Replacing the long-range repulsion in the cation of cyclooctatetraene by a short-range lower bound

The neutral parent is C₈H₈, with the SMILES C1=CC=CC=CC=C1. Its eight carbons, numbered in that order, have one π orbital each, and the eight bonds are 1–2–…–8 and 1–8. The Hamiltonian is H = −t Σ hᵢⱼ + U Σ nᵢ↑nᵢ↓ + Σ Vᵢⱼ(nᵢ − 1)(nⱼ − 1), where hᵢⱼ = Σσ (c†ᵢσ cⱼσ + h.c.) hops along a bond. Here t = 2.4 eV and U = 11.13 eV. The geometry is idealized as flat, with bonds of 1.4 Å and regular rings. The last sum has each pair of atoms once. At r Å apart, Vᵢⱼ is the Mataga–Nishimoto form U/(1 + Ur/14.4) rounded to 0.01 eV, which at the shortest distances gives 5.35 eV at 1.40 Å, 3.71 eV at 2.59 Å and 3.08 eV at 3.38 Å.

E₀ is the lowest energy of this finite Pariser–Parr–Pople model with seven π electrons. How much of the repulsion can a short-range model keep, while staying below it as an operator?

Bounds are rounded outwards (lower ones down, upper ones up), and the uniform repulsion W is rounded down. Errors come from the printed numbers.

Up to one-body terms the repulsion is ½Σᵢⱼ Vᵢⱼnᵢnⱼ, with Vᵢᵢ = U. Its rows for inequivalent atoms are:
atom 1: 11.13, 5.35, 3.71, 3.08, 2.91, 3.08, 3.71, 5.35

Put xᵢ = nᵢ − 0.875, so that Σxᵢ = 0; all eigenvalues below are on such neutral vectors. If V − W is positive semidefinite on them, dropping ½x·(V − W)x can only lower the energy. This is Onsager's argument, and it leaves the repulsion W and a one-body potential. The simpler model's ground state, tried in the full H, also gives an upper bound. A uniform on-site W can be as large as V's least eigenvalue, 4.600 eV, whose charge pattern is (0.35, −0.35, 0.35, −0.35, 0.35, −0.35, 0.35, −0.35). With W = 4.6 eV, the dropped term's mean in H's numerical ground state is spread over V's eigenvectors as follows.

eigenvalue v | ⟨x²⟩ along it | ½(v − 4.6)⟨x²⟩
4.600 | 0.6245 | 0.000
5.010 (2 modes together) | 1.0649 | 0.218
6.620 (2 modes together) | 0.6897 | 0.697
11.430 (2 modes together) | 0.3177 | 1.085

A small semidefinite program then chooses, for each of two ranges, a W that is positive semidefinite on neutral vectors and makes that mean nearly least, and V − W ⪰ 0 is checked exactly after rounding. The table has one entry of each symmetry class where some W isn't 0.

atom or pair | V | W up to one bond | W up to two bonds
1 | 11.13 | 6.62 | 8.02
1–2 | 5.35 | 1.14 | 2.41
1–3 | 3.71 | 0 | 0.70

Each interacting model's energy is certified by Cholesky factorization in every spin sector, in about 2.1 s. The best determinant found gives −14.796 eV, which is 1.590 eV above the last row's upper bound. Errors are measured from that bound, as shares of this correlation energy.

W | largest eigenvalue of V − W | dropped term's mean in H's state | Σ⟨nᵢ↑nᵢ↓⟩ in the simpler model | E₀ ≥ | E₀ ≤ | lower bound's error
none (Hartree) | 11.43 | 8.202 | degenerate | −26.347 | – | 626%
uniform on-site | 6.83 | 2.000 | 1.02 | −18.563 | −16.163 | 137%
up to one bond | 3.20 | 0.590 | 0.93 | −17.002 | −16.359 | 39%
up to two bonds | 0.40 | 0.212 | 0.93 | −16.602 | −16.383 | 14%
all of V | 0.00 | 0.000 | 0.91 | −16.387 | −16.386 | –

Cutting V off in the fluctuations x, while keeping the one-body potential, isn't safe. Taking U alone or U and the bonds' Vᵢⱼ as W leaves least eigenvalues of −6.53 and −7.27 eV in V − W, and gives energies of about −10.887 and −16.433 eV, the first of which is above E₀.